Barta's bound for the XXZ model on a 17-site fragment of the body-centred cubic lattice

For 17 spins 1/2, H = Σ (SᵢˣSⱼˣ + SᵢʸSⱼʸ + 2 SᵢᶻSⱼᶻ) over 26 bonds: 1–5, 2–5, 3–5, 3–6, 3–7, 4–5, 4–7, 4–8, 5–10, 5–11, 6–9, 6–10, 7–10, 7–11, 8–11, 8–12, 9–14, 10–13, 10–14, 11–13, 11–15, 12–15, 13–16, 13–17, 14–16, 15–17. Bound the lowest energy E with total Sᶻ = 3/2, and the step from E to the lowest energy with Sᶻ = 5/2.

Bounds are rounded outwards (lower ones down, upper ones up) unless marked “about”, and the stars' minima are rounded down. Errors and the step's range come from the printed bounds.

Rotating the sublattice {5,6,7,8,13,14,15} by π about z (Marshall) makes every exchange element −1/2, so E ≥ min Hψ/ψ for any ψ > 0 on the 19,448 configurations with 7 spins down. If a counts antiparallel bonds, ψ = 1 has Hψ/ψ = 13 − 1.5a. As a is at most 26 and averages 26×2×7×10/(17×16) = 455/34, −26 ≤ E ≤ −7.073.

Take ψ = tᵃ with t = 1.35. Exchanging an antiparallel bond's spins adds −½t^(the change in a) to the diagonal energy. The worst configuration at each a:
a | configurations | down spins of the worst | Hψ/ψ
26 | 1 | {5,6,7,8,13,14,15} | −13 − ½(6t⁻³ + 4t⁻⁴ + 4t⁻⁵ + 4t⁻⁶ + 6t⁻⁷ + 2t⁻⁹) ≥ −16.033
23 | 6 | {5,7,8,9,13,14,15} | −10 − ½(t³ + t⁻¹ + t⁻² + 4t⁻³ + 3t⁻⁴ + 6t⁻⁵ + 2t⁻⁶ + 4t⁻⁷ + t⁻⁹) ≥ −14.252
22 | 18 | {4,5,6,7,13,14,15} | −9 − ½(t⁴ + t⁻¹ + 8t⁻³ + 4t⁻⁴ + 4t⁻⁵ + 2t⁻⁶ + 2t⁻⁷) ≥ −13.993
21 | 48 | {3,5,6,8,13,14,15} | −8 − ½(t⁵ + t⁻¹ + 2t⁻² + 8t⁻³ + 5t⁻⁴ + 4t⁻⁵) ≥ −13.986
20 | 83 | {5,7,8,10,13,14,15} | −7 − ½(t⁶ + t + 2t⁻¹ + 2t⁻² + 7t⁻³ + t⁻⁴ + 3t⁻⁵ + 2t⁻⁶ + t⁻⁷) ≥ −14.126
19 | 206 | {5,6,8,10,13,14,15} | −6 − ½(t⁷ + 1 + 3t⁻¹ + 3t⁻² + 8t⁻³ + 2t⁻⁴ + t⁻⁵) ≥ −14.559
18 | 485 | {5,6,8,10,13,15,16} | −5 − ½(t⁵ + t² + 2t + 2 + t⁻¹ + t⁻² + 7t⁻³ + 2t⁻⁴ + t⁻⁵) ≥ −12.984
17 | 872 | {6,7,8,10,13,14,15} | −4 − ½(t⁹ + 1 + 5t⁻¹ + 3t⁻² + 5t⁻³ + 2t⁻⁴) ≥ −15.939
16 | 1547 | {1,6,7,8,10,14,15} | −3 − ½(2t⁵ + t³ + t + 1 + 6t⁻¹ + 3t⁻² + 2t⁻³) ≥ −13.341
15 | 2488 | {4,6,7,10,13,14,15} | −2 − ½(t⁷ + t³ + t² + 2t + 1 + 5t⁻¹ + 3t⁻² + t⁻³) ≥ −12.956
14 | 3236 | {6,7,8,10,12,13,14} | −1 − ½(t⁹ + t³ + 4 + 7t⁻¹ + t⁻²) ≥ −14.545
13 | 3568 | {7,8,9,11,13,15,16} | −½(t⁹ + t³ + 4t + 2 + 5t⁻¹) ≥ −14.229
12 | 3033 | {6,8,9,11,13,15,16} | 1 − ½(t⁷ + t⁵ + t³ + 3t² + 2t + 1 + 3t⁻¹) ≥ −12.254
11 | 1948 | {6,7,10,12,13,14,16} | 2 − ½(t⁹ + t³ + t² + 5t + 1 + 2t⁻¹) ≥ −12.205
10 | 1160 | {7,8,10,11,13,14,16} | 3 − ½(2t⁵ + 3t⁴ + 2t³ + 2t + 1) ≥ −10.777
9 | 478 | {6,7,10,13,14,16,17} | 4 − ½(t⁹ + t⁵ + t³ + 3t + 1 + 2t⁻¹) ≥ −10.185
8 | 194 | {1,4,8,9,12,14,16} | 5 − ½(2t⁶ + t⁴ + 5t³) ≥ −8.866
7 | 66 | {1,9,12,14,15,16,17} | 6 − ½(2t⁶ + t⁵ + 2t³ + 2t²) ≥ −6.579
6 | 9 | {1,6,9,10,13,14,16} | 7 − ½(3t⁵ + t⁴ + t³ + t²) ≥ −3.529
5 | 2 | {6,9,10,13,14,16,17} | 8 − ½(2t⁷ + t⁵ + t⁴ + t³) ≥ −5.306
So E ≥ −16.033. Raising t worsens the row a = 17, and lowering it a = 26. Numerically, those values of a hold 1.1% and 71% of the true state's weight.

For comparison, a star of d bonds with Sᶻ = m has its lowest level at −Δ/4 − ½√((d+1)²/4 + (Δ² − 1)m²) if |m| ≤ (d − 1)/2, where Δ = 2 is the zz coupling. Its polarized states, at Δd/4, lie higher. H is the sum of the stars of 3, 4 and 6 bonds around {5,6,7,8,13,14,15}, with the minima −0.5 − ½√(2² + 3×1²), −0.5 − ½√(2.5² + 3×1.5²) and −0.5 − ½√(3.5² + 3×2.5²), so E ≥ −4×1.823 − 2×2.303 − 3.284 = −15.182.

The eigenvector certifies −14.38132 ≤ E ≤ −14.38131. Barta's and Rayleigh's bounds, each optimized, with parameters counted after symmetry and errors relative to that upper end:
  tᵃ (1 parameter): −16.016 (11%) and −13.538 (5.9%)
  a factor per bond and site (22 parameters, 0.2 s): −14.553 (1.2%) and −14.123 (1.8%)
  + pairs at distance 2 (45 parameters, 0.7 s): −14.484 (0.71%) and −14.314 (0.47%)
  + all pairs (66 parameters, 2 s): −14.463 (0.57%) and −14.333 (0.34%)
Rayleigh's best t is about 2.106, and at its unrounded value Barta's bound is about −433.7.

With 6 spins down, such functions give [−12.117, −11.668]. So by them alone the step lies between −12.117 + 14.333 = 2.216 and −11.668 + 14.463 = 2.795. That sector's eigenvector certifies [−11.73254, −11.73253], and the two eigenvectors narrow the difference to [2.64877, 2.64879].